Five strictly correlated electrons in a Gaussian cloud with a Gaussian core

In continuous three-dimensional space, five electrons have a density ρ that is the sum of a part ∝ exp(−r²), holding 1, and a part ∝ exp(−r²/4), holding 4. Pairs at distance d repel with w = 1/d. V is the least mean repulsion of any plan, a joint distribution of the 5 positions with density ρ.

Bounds on V and on integrals are rounded outwards (lower ones down, upper ones up), and percentages come from the printed numbers. The tangent's constant term is rounded down.

For a closed-form bound, project each position stereographically to a unit vector X in four dimensions, with r = 1.8 on the equator. Then 1/d = cc′/|X − X′| for c² = 3.6/(3.24 + r²). By its tangent in |X − X′|² near 1.6², 1/|X − X′| is at least 0.6933 + 0.2441 X·X′. The pair sums are squares of Σc and ΣcX less self-terms, and a mean square is at least the squared mean. With ∫ρc ≥ 3.615, ∫ρc² ≤ 2.758 and |∫ρcX| ≥ 0.34, this gives V ≥ ½[0.6933(3.615² − 2.758) + 0.2441(0.34² − 2.758)] ≥ 3.25.

Upper bounds. The mean number N(r) within r is 1, 2, … at r = 1.14, 1.65, 2.19, 2.87. Cut ρ into 2000 thin shells of equal weight, deal them into 400 equally likely configurations, optimize each one's angles and rotate it at random. Placing electrons at N(r) = t, 1 + t, 2 + t, … for 0 < t < 1 gives V ≤ 3.29789, the zigzag t, 2 − t, 2 + t, 4 − t, 4 + t gives 3.26354, and annealing the deal gives 3.25861 (3 s).

Lower bounds. Suppose w ≥ g = u(r) + u(r′) + Σ_{l≤L} K_l(r, r′) P_l(cos θ) at all radii and mutual angles θ, where each kernel K_l is positive semidefinite. Summed over all pairs and self-pairs, its term is a sum of squared multipole moments, which average at least those of ρ (zero for l > 0). So V ≥ 4∫ρu + ½∬ρρK₀ − ½Σ∫ρK_l(r, r). A semidefinite program finds g in 18 radial splines, and interval arithmetic checks it everywhere, lowering it slightly where needed. Gaps to the best plan are relative to its repulsion:
L | unknowns | V ≥ | gap | time | g at r = r′ = 1.9
0 | 171 | 2.70529 | 17% | 3 s | 0.263
1 | 342 | 3.25356 | 0.15% | 4 s | 0.366 + 0.131 cos θ
2 | 513 | 3.25823 | 0.012% | 5 s | 0.379 + 0.149 cos θ + 0.021 P₂
3 | 684 | 3.25825 | 0.011% | 5 s | 0.379 + 0.149 cos θ + 0.021 P₂
4 | 855 | 3.25826 | 0.011% | 7 s | 0.379 + 0.149 cos θ + 0.021 P₂
Terms of g under 0.0005 in size are left out.

So 3.25826 ≤ V ≤ 3.25861. What follows is uncertified.

The bound's derivative approximates the Kantorovich potential v = δV/δρ; a trap −v would balance the repulsion. The last three columns are averages over the best plan, for an electron at r and for the count within r:
r | N(r) | ρ | v − v(4) | r² × outward force | distance to nearest neighbour | count's variance
0.59 | 0.20 | 0.21 | 1.12 | 0.10 | 2.1 | 0.16
0.91 | 0.60 | 0.15 | 1.01 | 0.31 | 2.0 | 0.24
1.2 | 1.12 | 0.11 | 0.897 | 0.59 | 2.1 | 0.26
1.4 | 1.51 | 0.080 | 0.814 | 0.82 | 2.2 | 0.32
1.7 | 2.10 | 0.054 | 0.689 | 1.18 | 2.2 | 0.47
1.9 | 2.48 | 0.041 | 0.609 | 1.42 | 2.2 | 0.42
2.2 | 3.02 | 0.028 | 0.494 | 1.77 | 2.4 | 0.11
2.5 | 3.50 | 0.019 | 0.389 | 2.09 | 2.6 | 0.25
2.8 | 3.92 | 0.013 | 0.294 | 2.37 | 2.7 | 0.12
3.3 | 4.43 | 0.0059 | 0.156 | 2.74 | 3.1 | 0.25
4 | 4.82 | 0.0016 | 0 | 3.13 | 3.7 | 0.15

How closely the rounded series for g follow w at r = r′ = 1.9:
θ | w | L = 1 | L = 2 | L = 4
15° | 2.016 | 0.493 | 0.542 | 0.542
30° | 1.017 | 0.479 | 0.521 | 0.521
45° | 0.688 | 0.459 | 0.490 | 0.490
60° | 0.526 | 0.432 | 0.451 | 0.451
75° | 0.432 | 0.400 | 0.409 | 0.409
90° | 0.372 | 0.366 | 0.369 | 0.369
105° | 0.332 | 0.332 | 0.332 | 0.332
120° | 0.304 | 0.301 | 0.302 | 0.302
150° | 0.272 | 0.253 | 0.263 | 0.263
180° | 0.263 | 0.235 | 0.251 | 0.251

Each program's dual is a relaxed pair distribution. In any plan 5 + 2⟨Σ_{i<j} P_l(cos θ)⟩ is a mean square, but these distributions need to keep it nonnegative only for l ≤ L:
l | L = 1 | L = 2 | L = 4 | plan
1 | 0.2 | 0.2 | 0.2 | 0.2
2 | −1.7 | 0.5 | 0.5 | 0.5
3 | 10 | 6 | 7 | 8
4 | 7 | 8 | 8 | 7
5 | 1.7 | 0.8 | 1.4 | 3
6 | 5 | 7 | 6 | 5

Some of the plan's configurations, as radii and angles from the outermost, with their repulsion before rounding:
3.0 at 0°, 2.6 at 129°, 1.9 at 107°, 1.8 at 105°, 0.46 at 51°: repulsion 3.28
3.6 at 0°, 2.4 at 134°, 2.0 at 112°, 1.5 at 95°, 0.69 at 51°: repulsion 3.25
3.8 at 0°, 2.5 at 149°, 1.7 at 101°, 1.5 at 94°, 0.84 at 60°: repulsion 3.25
3.0 at 0°, 2.8 at 135°, 2.1 at 114°, 1.1 at 85°, 0.97 at 82°: repulsion 3.29
4.1 at 0°, 2.4 at 163°, 1.5 at 94°, 1.3 at 85°, 1.1 at 70°: repulsion 3.23